A ground-state bootstrap for the bond-alternating XXZ chain

Each cell n ∈ ℤ has two spins ½, with Pauli matrices (Xₙ, Yₙ, Zₙ) and (X′ₙ, Y′ₙ, Z′ₙ), and

H = Σₙ [XₙX′ₙ + YₙY′ₙ + ZₙZ′ₙ + 0.75 (X′ₙXₙ₊₁ + Y′ₙYₙ₊₁) + Z′ₙZₙ₊₁].

Without a trial state, bound ⟨YₙY′ₙ⟩ and the energy per cell, e, in every translation-invariant ground state.

Bounds are rounded outwards (lower ones down, upper ones up). Widths and percentages come from the printed bounds.

A ground state is stationary and no local operator A can lower its energy, so ⟨[H, A]⟩ = 0 and ⟨A†[H, A]⟩ ≥ 0. For example,

[H, Xₙ] = 2i(−0.75Y′ₙ₋₁Zₙ + Z′ₙ₋₁Yₙ + YₙZ′ₙ − ZₙY′ₙ),
[H, Zₙ] = 2i(−0.75X′ₙ₋₁Yₙ + 0.75Y′ₙ₋₁Xₙ + XₙY′ₙ − YₙX′ₙ),
[H, X′ₙ] = 2i(−YₙZ′ₙ + ZₙY′ₙ + Y′ₙZₙ₊₁ − 0.75Z′ₙYₙ₊₁),
[H, Z′ₙ] = 2i(−XₙY′ₙ + YₙX′ₙ + 0.75X′ₙYₙ₊₁ − 0.75Y′ₙXₙ₊₁).

A semidefinite program over locally translation-invariant density matrices on four spins (ordered 1, 1′, 2, …) gives only ⟨YₙY′ₙ⟩ ≤ 1. Each line adds one equation, or the real part of one inequality, rescaled and with its strings translated to the origin. It was picked for its gain and brevity, from up to 12 violated ones tried at that step. Its value at the previous optimum and the program's new bound follow.
- A = 2Z₁ − 2Z′₁ − iX₁Y′₁: ⟨68X₁X′₁ + 68Y₁Y′₁ − 32Z₁Z′₁ + 27X′₁X₂ + 27Y′₁Y₂ + 8Z′₁Z₂ + 12X₁X₂ + 12Y′₁Y′₂⟩ ≤ −32 (was 68.00), and still ⟨YₙY′ₙ⟩ ≤ 1.
- A = 2X₁ − 2X′₁ + iZ₁Y′₁: ⟨32X₁X′₁ − 68Y₁Y′₁ − 68Z₁Z′₁ − 6X′₁X₂ − 27Y′₁Y₂ − 36Z′₁Z₂ − 16Z₁Z₂ − 12Y′₁Y′₂⟩ ≥ 32 (was −142.76), and now ⟨YₙY′ₙ⟩ ≤ 0.509.
- A = 2X′₁X₂ − Y′₁Y₂ + 2Z′₁Z₂: ⟨5X₁X′₁ + 8Y₁Y′₁ + 5Z₁Z′₁ + 2X₁X₂ − 4Y₁Y₂ + 2Z₁Z₂ + 2X′₁X′₂ − 4Y′₁Y′₂ + 2Z′₁Z′₂⟩ ≤ 0 (was 8.39), and now ⟨YₙY′ₙ⟩ ≤ 0.210.
- A = 2Z′₁ − iX′₁Y₂ + iY′₁X₂: ⟨3X₁X′₁ + 3Y₁Y′₁ + 2Z₁Z′₁ + 3X′₁X₂ + 3Y′₁Y₂ − 3Z′₁Z₂ + 2X₁X₂ + 2Y₁Y₂ − Z₁Z₂ − Z′₁Z′₂⟩ ≤ −3 (was −1.37), and now ⟨YₙY′ₙ⟩ ≤ 0.203.

Starting afresh from e ≤ 2.001:
- A = Y₂ + iZ′₁X₂: ⟨4X₁X′₁ + 4Y₁Y′₁ + 4Z₁Z′₁ + 3X′₁X₂ − 3Y′₁Y₂ + 4Z′₁Z₂ + 4Z′₁Z′₂⟩ ≤ −4 (was 12.00), and now e ≤ 0.803.
- A = Z₂ + iX′₁Y₂ − iY′₁X₂: ⟨12X₁X′₁ + 12Y₁Y′₁ + 16Z₁Z′₁ + 15X′₁X₂ + 15Y′₁Y₂ − 12Z′₁Z₂ − 8Z₁Z₂ + 8X′₁X′₂ + 8Y′₁Y′₂ − 8Z′₁Z′₂⟩ ≤ −12 (was 22.17), and now e ≤ 0.750.
- A = X′₁ − iY′₁Z₂ + iZ′₁Y₂: ⟨16X₁X′₁ + 12Y₁Y′₁ + 12Z₁Z′₁ − 14X′₁X₂ + 17Y′₁Y₂ + 18Z′₁Z₂ − 8X₁X₂ + 8Y₁Y₂ + 8Z₁Z₂ − 8X′₁X′₂⟩ ≤ −14 (was 43.12), and now e ≤ −0.238.
The short conditions tried left ⟨YₙY′ₙ⟩ ≥ −1 almost or wholly unchanged.

The state may be averaged over complex conjugation and over the Pauli strings that commute with H, which settles many equations. With the remaining ones that fit the window (for single strings A within it), and the inequalities of all A on k adjacent spins, the bounds are as follows. Widths are those of e, relative to the estimate |e| ≈ 3.34393 from the trial state below.

spins | k | equations | ⟨YₙY′ₙ⟩ | e | width / |e| | time
3 | 1 | 0 | −1 to 0.969 | −3.693 to 0.001 | 110% | 0.07 s
4 | 2 | 0 | −1 to 0.041 | −3.693 to −2.053 | 49% | 0.1 s
5 | 3 | 12 | −0.929 to −0.177 | −3.465 to −2.671 | 24% | 0.5 s
6 | 4 | 36 | −0.926 to −0.434 | −3.465 to −3.061 | 12% | 15 s

A matrix-product state of bond dimension 32 has ⟨YₙY′ₙ⟩ = −0.8303 and proves e ≤ −3.34393. On six spins:

conditions | ⟨YₙY′ₙ⟩
equations only | −0.943 to 0.972
equations, k = 1 | −0.943 to 0.673
equations, k = 2 | −0.928 to −0.092
equations, k = 3 | −0.927 to −0.228
equations, k = 4 | −0.926 to −0.434
e ≤ −3.34393 only | −0.946 to −0.443
equations, k = 4, e ≤ −3.34393 | −0.871 to −0.612

On six spins positivity alone gives e ≥ −3.465, and commutators add nothing to these digits. Without a trial state, the best bounds are −0.926 ≤ ⟨YₙY′ₙ⟩ ≤ −0.434 and −3.465 ≤ e ≤ −3.061. They come from the first table's row for six spins. The programs' certificates are not printed.